The spinless Salpeter equation for a particle of mass 1 in a power plus a logarithm

In the continuum in three dimensions (ħ = c = 1), H = √(p² + 1) + V(r), with V = √r + 0.2 ln r. Bound the lowest level E for ℓ = 0, 1 and 3. Gaps are relative to the kinetic energy, without the rest mass.

Bounds are rounded outwards (lower ones down, upper ones up). Gaps and other percentages come from the printed numbers.

Two local substitutes for the root give lower bounds. One is Herbst's inequality, which in the sector ℓ is |p| ≥ C/r with C = 2Γ(ℓ/2 + 1)²/Γ(ℓ/2 + ½)². It's applied after √(p² + 1) ≥ s|p| + √(1 − s²) for any s in [0, 1]. The other uses that the square root is operator monotone: for any φ(r), 1 + p² ≥ M = 1 + φ′ + (2ℓ + 2)φ/r − φ², so H ≥ V + √M if M ≥ 0. From above, the root lies below each tangent (1 + p² + μ²)/(2μ), which gives a Schrödinger operator, and Ritz's method can take it exactly in momentum space. All bounds are proved in interval arithmetic. Brackets show the gap to the best bound on the other side.

For ℓ = 0, where the kinetic energy is about 0.461 (uncertified):
- With C = 2/π and s = 0.68, V + 0.68C/r ≥ 1.3837, with its minimum at r ≈ 0.70, and the mass adds about 0.7332, so E ≥ 2.116 (95%).
- The best φ solves a Klein–Gordon problem: a validated node count shows 1 + p² ≥ max(2.539 − V, 0)², so E ≥ 2.539 (2.8%).
- The nonrelativistic tangent μ = 1 adds 1 to the level of p²/2 + V, at most 1.6692, so E ≤ 2.670 (28%).
- The tangent μ = 1.45 adds about 1.0698 to the level of p²/2.9 + V, at most 1.5243, so E ≤ 2.595 (12%).
- The radial function e^(−1.2r) has ⟨V⟩ ≈ 1.0821 and ⟨p²⟩ = 1.44, so Jensen's inequality would put its kinetic term below 1.5621. Its momentum density, ∝ p²/(p² + 1.44)⁴, gives about 1.4793, so E ≤ 2.562 (5.0%).
- Polynomials of 4, 6 and 8 terms times e^(−2r) give E ≤ 2.55180, 2.55179 and 2.55179 (1 s).
So 2.539 ≤ E ≤ 2.55179, a gap of 2.8%. The last Ritz step gained under 0.1% of that.

For ℓ = 1, where the kinetic energy is about 0.554 (uncertified):
- With C = π/2 and s = 0.74, V + 0.74C/r ≥ 2.0801, with its minimum at r ≈ 1.4, and the mass adds about 0.6726, so E ≥ 2.752 (51%).
- φ = 1 gives M = 4/r and E ≥ 2.938 (17%), tightest at r ≈ 1.5.
- φ = 0.56 + 0.429r e^(−0.2r) gives M = 2.24/r + 0.6864 + 2.145e^(−0.2r) − 0.56628r e^(−0.2r) − 0.184041r²e^(−0.4r) and E ≥ 3.011 (4.1%), tightest at r ≈ 1.4.
- The best φ gives E ≥ 3.0275 (1.2%).
- The nonrelativistic tangent μ = 1 adds 1 to the level of p²/2 + V, at most 2.17456, so E ≤ 3.1746 (27%).
- The tangent μ = 1.55 adds about 1.09758 to the level of p²/3.1 + V, at most 1.97060, so E ≤ 3.0682 (7.3%).
- The radial function r e^(−1.3r) has ⟨V⟩ ≈ 1.46269 and ⟨p²⟩ = 1.69, so Jensen's inequality would put its kinetic term below 1.64013. Its momentum density, ∝ p⁴/(p² + 1.69)⁶, gives about 1.57922, so E ≤ 3.0420 (2.6%).
- Polynomials of 4, 6 and 8 terms times r e^(−2r) give E ≤ 3.033958, 3.033952 and 3.033952 (1.0 s).
So 3.0275 ≤ E ≤ 3.033952, a gap of 1.2%. The last Ritz step gained under 0.1% of that.

For ℓ = 3, where the kinetic energy is about 0.689 (uncertified):
- With C = 9π/8 and s = 0.79, V + 0.79C/r ≥ 2.8758, with its minimum at r ≈ 2.7, and the mass adds about 0.6131, so E ≥ 3.488 (26%).
- φ = 17/(10 + r) gives M = 1 + 136/(r(10 + r)) − 306/(10 + r)² and E ≥ 3.587 (11%), tightest at r ≈ 3.0.
- φ = 81/(10 + r) − 39.49/(5 + r) gives M = 1 − 315.92/(r(5 + r)) + 648/(r(10 + r)) − 1519.9701/(5 + r)² + 6397.38/((10 + r)(5 + r)) − 6642/(10 + r)² and E ≥ 3.6585 (0.93%), tightest at r ≈ 3.3.
- The best φ gives E ≥ 3.6619 (0.43%).
- The nonrelativistic tangent μ = 1 adds 1 to the level of p²/2 + V, at most 2.84936, so E ≤ 3.8494 (27%).
- The tangent μ = 1.69 adds about 1.14086 to the level of p²/3.38 + V, at most 2.55034, so E ≤ 3.6912 (4.3%).
- The radial function r³ e^(−1.4r) has ⟨V⟩ ≈ 1.99033 and ⟨p²⟩ = 1.96, so Jensen's inequality would put its kinetic term below 1.72047. Its momentum density, ∝ p⁸/(p² + 1.96)¹⁰, gives about 1.68009, so E ≤ 3.6705 (1.2%).
- Polynomials of 4, 6 and 8 terms times r³ e^(−2r) give E ≤ 3.664885, 3.664884 and 3.664884 (1.1 s).
So 3.6619 ≤ E ≤ 3.664884, a gap of 0.43%. The last Ritz step gained under 0.1% of that.

The step from ℓ = 0 to ℓ = 1 is therefore between 0.475 and 0.495.